A ring of 18 squares around 1/2 of a flux quantum

· A B C · ·
D E F G H ·
I J ○ K L M
N O P Q R ·

A flux f = 1/2 threads the hole ○, and the lettered unit squares are field-free, with Neumann walls. Bound the lowest eigenvalue λ₁ of the continuum magnetic Laplacian.

Bounds, including those on the difference between two levels, are rounded outwards (lower ones down, upper ones up). Gaps and that difference come from the printed bounds.

For an upper bound, let ψ have constant modulus, and let its phase change only across the strips from the hole to the outside: P of length 1; BF and IJ of length 2; KLM of length 3. They add like resistors, to Σ1/length = 7/3, so λ₁ ≤ π²/(18×7/3) ≤ 0.235.

From below, split ψ into its means on the squares and a remainder, which costs at least π². That gives 1/λ₁ ≤ 1/a + 1/π², where a is the lowest level of the squares' graph Laplacian, with the phase π on OP. Less 0.0689, that matrix has these Gaussian pivots:

square | neighbours | diagonal | pivot
A | B E | 1.9311 | 1.931
B | A C F | 2.9311 | 2.413
C | B G | 1.9311 | 1.517
D | E I | 1.9311 | 1.931
E | A D F J | 3.9311 | 2.754
F | B E G | 2.9311 | 1.815
G | C F H K | 3.9311 | 2.277
H | G L | 1.9311 | 1.492
I | D J N | 2.9311 | 2.261
J | E I O | 2.9311 | 1.622
K | G L Q | 2.9311 | 2.305
L | H K M R | 3.9311 | 2.485
M | L | 0.9311 | 0.529
N | I O | 1.9311 | 1.257
O | J N P | 2.9311 | 0.741
P | O Q | 1.9311 | 0.581
Q | K P R | 2.9311 | 1.528
R | L Q | 1.9311 | 0.0013

All 18 are positive, so a > 0.0689 and λ₁ ≥ 0.0684. On Crouzeix–Raviart triangles of diameter h:

h | edges | Liu's bound | linear Ritz | gap/Ritz | time
1 | 120 | 0.0747 | 0.0935 | 20% | 10 ms
1/2 | 456 | 0.0795 | 0.0870 | 8.6% | 30 ms
1/4 | 1776 | 0.0815 | 0.0846 | 3.7% | 90 ms
1/8 | 7008 | 0.0824 | 0.0837 | 1.6% | 0.3 s

Given Liu's bound on a higher level, Lehmann–Goerisch with quartic elements encloses two.

f | graph bound | given | λ₁ | λ₂ | strips' bound
1/10 | 0.00363 | λ₃ ≥ 0.547 | 0.004442 to 0.004443 | 0.2847 to 0.2848 | π²/1050 ≤ 0.00940
1/5 | 0.0143 | λ₃ ≥ 0.58 | 0.01755 to 0.01756 | 0.2485 to 0.2486 | 2π²/525 ≤ 0.0376
3/10 | 0.0315 | λ₃ ≥ 0.616 | 0.03853 to 0.03854 | 0.2047 to 0.2049 | 3π²/350 ≤ 0.0846
2/5 | 0.0533 | λ₃ ≥ 0.644 | 0.06492 to 0.06494 | 0.1628 to 0.1629 | 8π²/525 ≤ 0.151
9/20 | 0.0635 | λ₃ ≥ 0.651 | 0.07723 to 0.07724 | 0.1464 to 0.1465 | 27π²/1400 ≤ 0.191
1/2 | 0.0684 | λ₃ ≥ 0.654 | 0.08301 to 0.08302 | 0.1393 to 0.1394 | π²/42 ≤ 0.235

At f = 1/2 they avoid crossing by 0.0562 to 0.0564, and the lower quartic state has these probabilities, in percent and uncertified:

  · 7.8 8.4 8.8   ·   ·
5.5 6.2 7.4 7.8 8.0   ·
3.9 3.4   ○ 5.5 6.8 7.8
2.7 1.3 0.3 3.0 5.4   ·